Bounds on the magnetization of the extended Hubbard model on a branched chain with four sites per cell at n = 1

Spin-½ electrons move on an infinite one-dimensional lattice with sites A, B, C and D in each cell. Each cell's bonds, with the far end's cell offset in brackets, are of two types:
  α: A–B, B–C
  β: B–D, B–D(1)
Coordination numbers are 1 for A and C, 4 for B, and 2 for D.

  H = Σ_bonds [−t T_ij + V q_i q_j] + Σ_sites (U/2) q_i²,

with T_ij = Σ_σ (c†_iσ c_jσ + h.c.) and q_i = n_i − 1. Here t = 1, V = −0.5 and U = 8. There is n = 1 electron per site. Let m be twice the total Sᶻ per site, and e(m) the lowest energy per site at that m. How large can m be in a ground state, with and without a field term −b m?

Bounds are rounded outwards (lower ones down, upper ones up), the lines' intercepts down and trial values Φ up; a tiny safety margin can shift even round values. Percentages come from the printed numbers, and the percentage of saturation is rounded up.

Lower bounds come from Anderson's argument. In a symmetry-averaged state equivalent terms have equal means, so one cell of H − 2bSᶻ has the same mean as any cluster operator h with the same total coefficient for each type of term. That mean is at least the lowest level of h over all particle numbers. The equivalent sites are A ~ C. The coefficients are optimized on the sites A0 B0 B1 D1, and then on A0 B0 C0 D0 A1 B1 C1 D1, there with T_ij and S_i·S_j allowed on further pairs (S_i the spin at i), in 15 s a point. Sites are named by position, so B1 is site B of cell 1. Upper bounds are from matrix-product states of bond dimension up to 56. The gap between the two is given relative to the energy 0.2760 that the lowest trial state gains over uncorrelated sites, filled at random so as to minimize just the on-site terms. These have energy 0.

At m = 1/4, with sites numbered from 1 as listed, the coefficients on four sites, at b = 0.06, round to
  h = −2 T_12 − 1.65 T_24 − 0.35 T_34 + 8 q_1² + 4.03 q_2² − 0.03 q_3² + 4 q_4² − q_1 q_2 − 2.32 q_2 q_4 + 1.32 q_3 q_4 − 0.24 Sᶻ_1 − 0.12 Sᶻ_3 − 0.12 Sᶻ_4.
With 0, 1, 2, … electrons the lowest levels are about 14.00, 6.26, 1.88, −1.761, −1.760, −1.761, 1.88, 6.26, 14.00. The proved minimum gives e ≥ [−1.7607 + 0.06]/4 ≥ −0.4252. A separate certificate, not shown, has less rounded coefficients, and its own minimum over all particle numbers gives −0.4235.

At m = 5/6, the coefficients on four sites, at b = 0.78, round to
  h = −2 T_12 − 0.9 T_24 − 1.1 T_34 + 8 q_1² + 3.98 q_2² + 0.02 q_3² + 4 q_4² − q_1 q_2 + 2.07 q_2 q_4 − 3.07 q_3 q_4 − 3.12 Sᶻ_1 − 1.06 Sᶻ_2 − 0.5 Sᶻ_3 − 1.56 Sᶻ_4.
The levels are about 14.00, 4.41, −1.47, −3.114, −3.120, −3.114, −1.47, 4.41, 14.00. The proved minimum gives e ≥ [−3.1201 + 0.78 × 10/3]/4 ≥ −0.1301. A separate certificate with less rounded coefficients gives −0.1297.

The table's other lower bounds, including all those on 8 sites, come from separate certificates that are not shown. Unless stated otherwise, what follows uses the better lower bound in each row. Full polarization is m = 1. Each certificate holds at every m, as a line of slope b below e(m).
m | lower bound, 4 sites | lower bound, 8 sites | upper bound | gap | the better bound's line
0 | −0.4292 | −0.2831 | −0.2759 | 2.6% | −0.2831
1/4 | −0.4235 | −0.2831 | −0.2759 | 2.6% | −0.2831
1/2 | −0.3492 | −0.2831 | −0.2760 | 2.6% | −0.3761 + 0.186m
2/3 | −0.2567 | −0.2037 | −0.1952 | 3.1% | −0.5384 + 0.502m
3/4 | −0.1946 | −0.1603 | −0.1505 | 3.6% | −0.6411 + 0.641m
5/6 | −0.1297 | −0.1069 | −0.1023 | 1.7% | −0.6411 + 0.641m
The fully polarized state is a single product state, with e(1) = 0 exactly.

Without a field, no line may lie above a trial energy at the ground state's m. Here the state with m = 1/2 reaches −0.2760, so m ≤ (−0.2760 + 0.5384)/0.502 ≤ 0.53. That is 53% of saturation at most. By convexity and spin reversal e(0) is the minimum, so full polarization costs at least 0.0000 + 0.2760 = 0.276 and at most 0.0000 + 0.2831 = 0.2831 per site. To beat the state with m = 5/6, saturation needs b ≥ (0.0000 + 0.1023)/(1/6) ≥ 0.613.

In a field, m minimizes e − bm. A line a + sm and a trial value Φ of e − bm then require a + (s − b)m ≤ Φ.
  At b = 0.1 the state with m = 1/2 reaches −0.3260, so m ≥ (−0.3260 + 0.2831)/(0 − 0.1) ≥ 0.42 and m ≤ (−0.3260 + 0.5384)/(0.502 − 0.1) ≤ 0.53.
  At b = 0.3 the state with m = 1/2 reaches −0.4260, so m ≥ (−0.4260 + 0.2831)/(0 − 0.3) ≥ 0.47 and m ≤ (−0.4260 + 0.5384)/(0.502 − 0.3) ≤ 0.56.
  At b = 0.4 the state with m = 1/2 reaches −0.4760, so m ≥ (−0.4760 + 0.2831)/(0 − 0.4) ≥ 0.48 and m ≤ (−0.4760 + 0.5384)/(0.502 − 0.4) ≤ 0.62.
  At b = 0.5 the state with m = 2/3 reaches −0.5285, so m ≥ (−0.5285 + 0.2831)/(0 − 0.5) ≥ 0.49 and m ≤ (−0.5285 + 0.6411)/(0.641 − 0.5) ≤ 0.80.

Convexity also brackets the field that holds a given m between chords (lower limits under 0.01 are left out):
  m = 1/4: b ≤ (−0.2760 + 0.2831)/0.25 ≤ 0.03
  m = 1/2: b ≤ (−0.1952 + 0.2831)/(1/6) ≤ 0.53
  m = 2/3: b ≥ (−0.2037 + 0.2760)/(1/6) ≥ 0.43 and b ≤ (−0.1023 + 0.2037)/(1/6) ≤ 0.61
  m = 3/4: b ≥ (−0.1603 + 0.2760)/0.25 ≥ 0.46 and b ≤ (0.0000 + 0.1603)/0.25 ≤ 0.65
  m = 5/6: b ≥ (−0.1069 + 0.1952)/(1/6) ≥ 0.52 and b ≤ (0.0000 + 0.1069)/(1/6) ≤ 0.65